Two coupled potential curves

(a) A particle on the line with two internal states has H = −d²/dx² + [[V₁, C], [C, V₂]] (ħ²/2m = 1), with V₁ = x² + 4x, V₂ = 4x² − x and C = 3x. Enclose its lowest energy E₀.
(b) As in (a), with V₂ = 4x² − 2x.
(c) As in (a), with V₂ = 4x² − 6x.

Bounds are rounded outwards (lower ones down, upper ones up). Gaps and percentages come from the rounded numbers as printed.

(a) Each channel obeys −d²/dx² ≥ W′ − W² with a W of its own. So with Uᵢ = Vᵢ + Wᵢ′ − Wᵢ², H ≥ E if U₁ > E and (U₁ − E)(U₂ − E) ≥ C² everywhere.

Take W₁ = W₂ = 3x/4 + 3/2, and E = −49/10. Then
  U₁ − E = 7x²/16 + 7x/4 + 17/5 = (7/16)(x + 2)² + 33/20
  U₂ − E = 55x²/16 − 13x/4 + 17/5
  (U₁ − E)(U₂ − E) − C² = 385x⁴/256 + 147x³/32 − 121x²/80 − 51x/10 + 289/25 = (x + 12/5)²[(385/256)(x − 48/55)² + 343/440] + (1/2)(x + 39/50)² + 839/5000
so E₀ ≥ −49/10 = −4.9.

Upper bound. Put exp(−a(x − bᵢ)²/2) in channel i, with overlap exp(−a(b₁ − b₂)²/4). For a = 1, b₁ = −9/4 and b₂ = −2, the channels' energies are 1/2 + 1/2 − 63/16 = −47/16 and 1/2 + 2 + 18 = 41/2, and their coupling is −51e^(−1/64)/8. So E₀ ≤ 281/32 − √((375/32)² + 2601e^(−1/32)/64) < −4.512.

So −4.900 ≤ E₀ ≤ −4.512, a gap of 37% of the height above the lower adiabatic curve's minimum (1.05). Numerically (uncertified) E₀ ≈ −4.5170. On the same scale the lower bound misses it by 36%, and the upper by 0.48%.

(b) Take W₁ = W₂ = 2x/3 + 3/2, and E = −29/6. Then
  U₁ − E = 5x²/9 + 2x + 13/4 = (5/9)(x + 9/5)² + 29/20
  U₂ − E = 32x²/9 − 4x + 13/4
  (U₁ − E)(U₂ − E) − C² = 160x⁴/81 + 44x³/9 − 131x²/36 − 13x/2 + 169/16 = (160/81)(x² + 99x/80 − 9/5)² + (161/360)(x + 18/7)² + 135/112
so E₀ ≥ −29/6 > −4.8334.

For a = 1, b₁ = −9/4 and b₂ = −2, the channels' energies are 1/2 + 1/2 − 63/16 = −47/16 and 1/2 + 2 + 20 = 45/2, and their coupling is −51e^(−1/64)/8. So E₀ ≤ 313/32 − √((407/32)² + 2601e^(−1/32)/64) < −4.4017.

So −4.8334 ≤ E₀ ≤ −4.4017, a gap of 42% of the height above the lower adiabatic curve's minimum (1.04). Numerically (uncertified) E₀ ≈ −4.40732. On the same scale the lower bound misses it by 41%, and the upper by 0.54%.

(c) Take W₁ = W₂ = x/3 + 2/3, and E = −5. Then
  U₁ − E = 8x²/9 + 32x/9 + 44/9 = (8/9)(x + 2)² + 4/3
  U₂ − E = 35x²/9 − 58x/9 + 44/9
  (U₁ − E)(U₂ − E) − C² = 280x⁴/81 + 656x³/81 − 77x²/9 − 1144x/81 + 1936/81 = (x − 1)²[(280/81)(x + 76/35)² + 674/945] + (x + 22/9)² + 74/81
so E₀ ≥ −5.

Take W₁ = 3x/4 + 3/2 and W₂ = 0, and E = −9/2. Then
  U₁ − E = 7x²/16 + 7x/4 + 3 = (7/16)(x + 2)² + 5/4
  U₂ − E = 4x² − 6x + 9/2
  (U₁ − E)(U₂ − E) − C² = 7x⁴/4 + 35x³/8 − 177x²/32 − 81x/8 + 27/2 = (x − 9/8)²[(7/4)(x + 19/8)² + 11/128] + (x + 225/256)² + 8235/65536
so E₀ ≥ −9/2 = −4.5.

For a = 1, b₁ = −9/4 and b₂ = −2, the channels' energies are 1/2 + 1/2 − 63/16 = −47/16 and 1/2 + 2 + 28 = 61/2, and their coupling is −51e^(−1/64)/8. So E₀ ≤ 441/32 − √((535/32)² + 2601e^(−1/32)/64) < −4.076.

So −4.500 ≤ E₀ ≤ −4.076, a gap of 41% of the height above the lower adiabatic curve's minimum (1.03). Numerically (uncertified) E₀ ≈ −4.0869. On the same scale the lower bounds −5.000 and −4.500 miss it by 89% and 40%, and the upper by 1.1%.